Error bounds on the inverse-distance sum at H in isodiazene

Isodiazene, H₂NN, is planar (yz), with N–N′ in that order along the twofold axis z. It has N–H = 1.06 Å, N–N′ = 1.21 Å and ∠HNN′ = 125°. Ĥ is the Coulomb Hamiltonian of 10 electrons (6 more are frozen) in 9 orbitals: 4a₁² 1b₂² 5a₁² 1b₁² 2b₂² of Hartree–Fock (RHF) in cc-pVDZ, and the 4 virtual combinations closest to the STO-3G space. Its rounded integrals define a finite-basis problem, not the continuum one. Energies are in mEh, with totals counted from E(RHF) = −109.974 Eh. The Fock levels are 4a₁ −936 (52% on N), 1b₂ −730 (56% on N), 5a₁ −573 (83% on N′), 1b₁ −537 (75% on N), 2b₂ −346 (82% on N′), 2b₁ 255 (75% on N′), 6a₁ 460 (61% on H), 3b₂ 574 (52% on H) and 7a₁ 903 (52% on N′). Percentages are uncertified weights of orbitals on sets of like atoms and, below, of vectors in excitations i → a of the RHF determinant (only the largest are listed).

ψ is the lowest of 1408 ¹A₁ states (in C₂v), and A is the inverse-distance sum at H, Σ1/r over the active electrons, with r measured from the H nucleus, averaged over the 2 such atoms (in a₀⁻¹). Operators are projected on these states. Enclose ⟨A⟩ in ψ from the means E, a and standard deviations σ, Δ of Ĥ, A in trial states φ: configuration interaction truncated by excitation rank. A sharp floor under the second level may be used. Bounds are rounded outwards. Widths are taken from the printed bounds; other table entries, intermediate steps and diagnostics use unrounded values.

As an exception, ratios quoted in the text come from the printed numbers. Bounds on sin θ and the margin after ± are rounded up, and the worst-case cos θ down.

The one-electron matrix of A has the rounded eigenvalues 0.225, 0.256, 0.258, 0.351, 0.443, 0.507, 0.544, 0.763, 0.798. Filling the unrounded ones from either end with 5 pairs gives A₋ = 3.06 ≤ A ≤ A₊ = 6.12. Shell by shell, RHF gives 2×0.5399 (4a₁) + 2×0.5804 (1b₂) + 2×0.2835 (5a₁) + 2×0.3897 (1b₁) + 2×0.3576 (2b₂) ≈ 4.302. The determinant's Δ² = 2×0.129² (2b₂ → 3b₂) + 2×0.100² (4a₁ → 6a₁) + 2×0.0990² (1b₂ → 3b₂) + 2×0.0844² (1b₁ → 2b₁) + 2×0.0590² (5a₁ → 6a₁) + 2×0.0543² (5a₁ → 7a₁) + … ≈ 0.319², and its σ² = 419² is 12% 5a₁ 1b₁ → 2b₁ 7a₁, 10% 1b₁² → 2b₁² and 9.6% 4a₁ 1b₂ → 6a₁ 3b₂. The second ¹A₁ level (89% 2b₂² → 2b₁²), rounded down, is β = 215. A verified Cholesky factorization of Ĥ − β plus a rank-one term proves that only ψ lies below it (this step needs the whole matrix, and is not timed below).

Write ψ = φ cos θ + χ sin θ, with χ ⊥ φ. Any admixture of levels above β adds to the spread of φ's energy, so (Temple, Eckart) tan θ ≤ σ/(β − E), which for CISD is 134.5/(215 + 94.7): at worst, sin θ = 0.3984 and cos θ = 0.9172. If B ⪰ 0 has mean b in φ, Cauchy–Schwarz gives ⟨B⟩ ≥ ⟨ψ|B|φ⟩²/b ≥ (b cos θ − Δ sin θ)²/b for a positive bracket (Weinhold). Here a = 4.305 and Δ = 0.2898. For B = A − 3.06 the bracket is 1.245×0.9172 − 0.2898×0.3984 = 1.026, so ⟨A⟩ ≥ 3.06 + 1.026²/1.245 ≈ 3.90. For B = 6.12 − A the bracket is 1.815×0.9172 − 0.2898×0.3984 = 1.549, so ⟨A⟩ ≤ 6.12 − 1.549²/1.815 ≈ 4.80. Without Δ, the bound a ± (A₊ − A₋) sin θ = 4.305 ± 1.22 is 2.7 times as wide.

The same steps for each trial state, with the milliseconds taken to find it, give:
φ | dimension | ms | E | σ | a | Δ | sin θ ≤ | lower | upper
RHF | 1 | <0.1 | 0.0 | 419 | 4.302 | 0.319 | 0.890 | 3.12 | 5.96
CISD | 73 | 0.5 | −94.7 | 135 | 4.305 | 0.290 | 0.399 | 3.90 | 4.80
CISDT | 289 | 4 | −96.8 | 115 | 4.307 | 0.288 | 0.347 | 3.97 | 4.71
CISDTQ | 737 | 34 | −100.8 | 24.6 | 4.308 | 0.286 | 0.0778 | 4.25 | 4.37
CISDTQ5 | 1144 | 170 | −100.9 | 15.3 | 4.308 | 0.286 | 0.0484 | 4.277 | 4.340
CISDTQ56 | 1357 | 190 | −100.9 | 1.98 | 4.3077 | 0.286 | 0.00627 | 4.3040 | 4.3114

The RHF value, 4.30202, is first excluded by CISDTQ56, and that proves that correlation in this space raises ⟨A⟩ by 0.0019 to 0.0094 a₀⁻¹. The width at CISDTQ56 is 131% of 0.00567, the distance from RHF's 4.30202 to the uncertified true 4.30769.

Diagonalization (uncertified) gives E₀ = −100.93 and ⟨A⟩ = 4.30769, and locates the slack. For some of the trial states, the table compares the bound on sin θ that an exact E₀ would allow with the true value, and then shows what the error χ is made of and how much it changes ⟨A⟩:
φ | E − E₀ | Eckart's √((E − E₀)/(β − E₀)) | true sin θ | χ | cosine of χ and (A − a)φ | linear term, sin 2θ ⟨χ, Aφ⟩ | ⟨A⟩ − a
CISD | 6.2 | 0.15 | 0.053 | 47% quadruples | 0.087 | 0.0027 | 0.0030
CISDT | 4.1 | 0.12 | 0.040 | 86% quadruples | 0.032 | 0.00073 | 0.00089
CISDTQ | 0.14 | 0.021 | 0.0059 | 65% 5-fold excitations | 0.026 | 8.9×10⁻⁵ | 9.5×10⁻⁵
CISDTQ5 | 0.049 | 0.013 | 0.0033 | 96% 6-fold excitations | 0.010 | 2.0×10⁻⁵ | 2.2×10⁻⁵
CISDTQ56 | 0.00068 | 0.0015 | 0.00035 | 83% 7-fold excitations | 0.00092 | 1.8×10⁻⁷ | 2.2×10⁻⁷

At CISDT, the bound on sin θ is 8.7 times the truth: it allows for an error only 316 above E₀, while the root-mean-square excitation is 2910. For CISDT, (A − a)φ is 92% singles and χ mainly quadruples, and taking the two as parallel overstates the linear term 31-fold.

With CISDTQ56's sin θ ≤ 0.00627, the same quantity at some other places is bounded too:
place | range | RHF | a | Δ | lower | upper
N | [4.06, 9.28] | 6.348 | 6.326 | 0.706 | 6.316 | 6.335
N′ | [3.43, 8.84] | 6.344 | 6.369 | 0.501 | 6.362 | 6.376

This proves the order H < N < N′, whereas RHF puts N above N′.

Varying N–N′, with new orbitals, CISDTQ56 gives:
N–N′ | β − E | σ | sin θ ≤ | range | a | Δ | lower | upper
1.10 Å | 407 | 1.80 | 0.00442 | [3.16, 6.15] | 4.4101 | 0.284 | 4.4075 | 4.4127
1.21 Å | 316 | 1.98 | 0.00627 | [3.06, 6.12] | 4.3077 | 0.286 | 4.3040 | 4.3114
1.30 Å | 260 | 2.19 | 0.00843 | [2.99, 6.08] | 4.2254 | 0.286 | 4.2205 | 4.2304
1.50 Å | 176 | 2.87 | 0.0163 | [2.83, 6] | 4.058 | 0.283 | 4.048 | 4.069

So ⟨A⟩ falls at each step from 1.10 Å to 1.50 Å.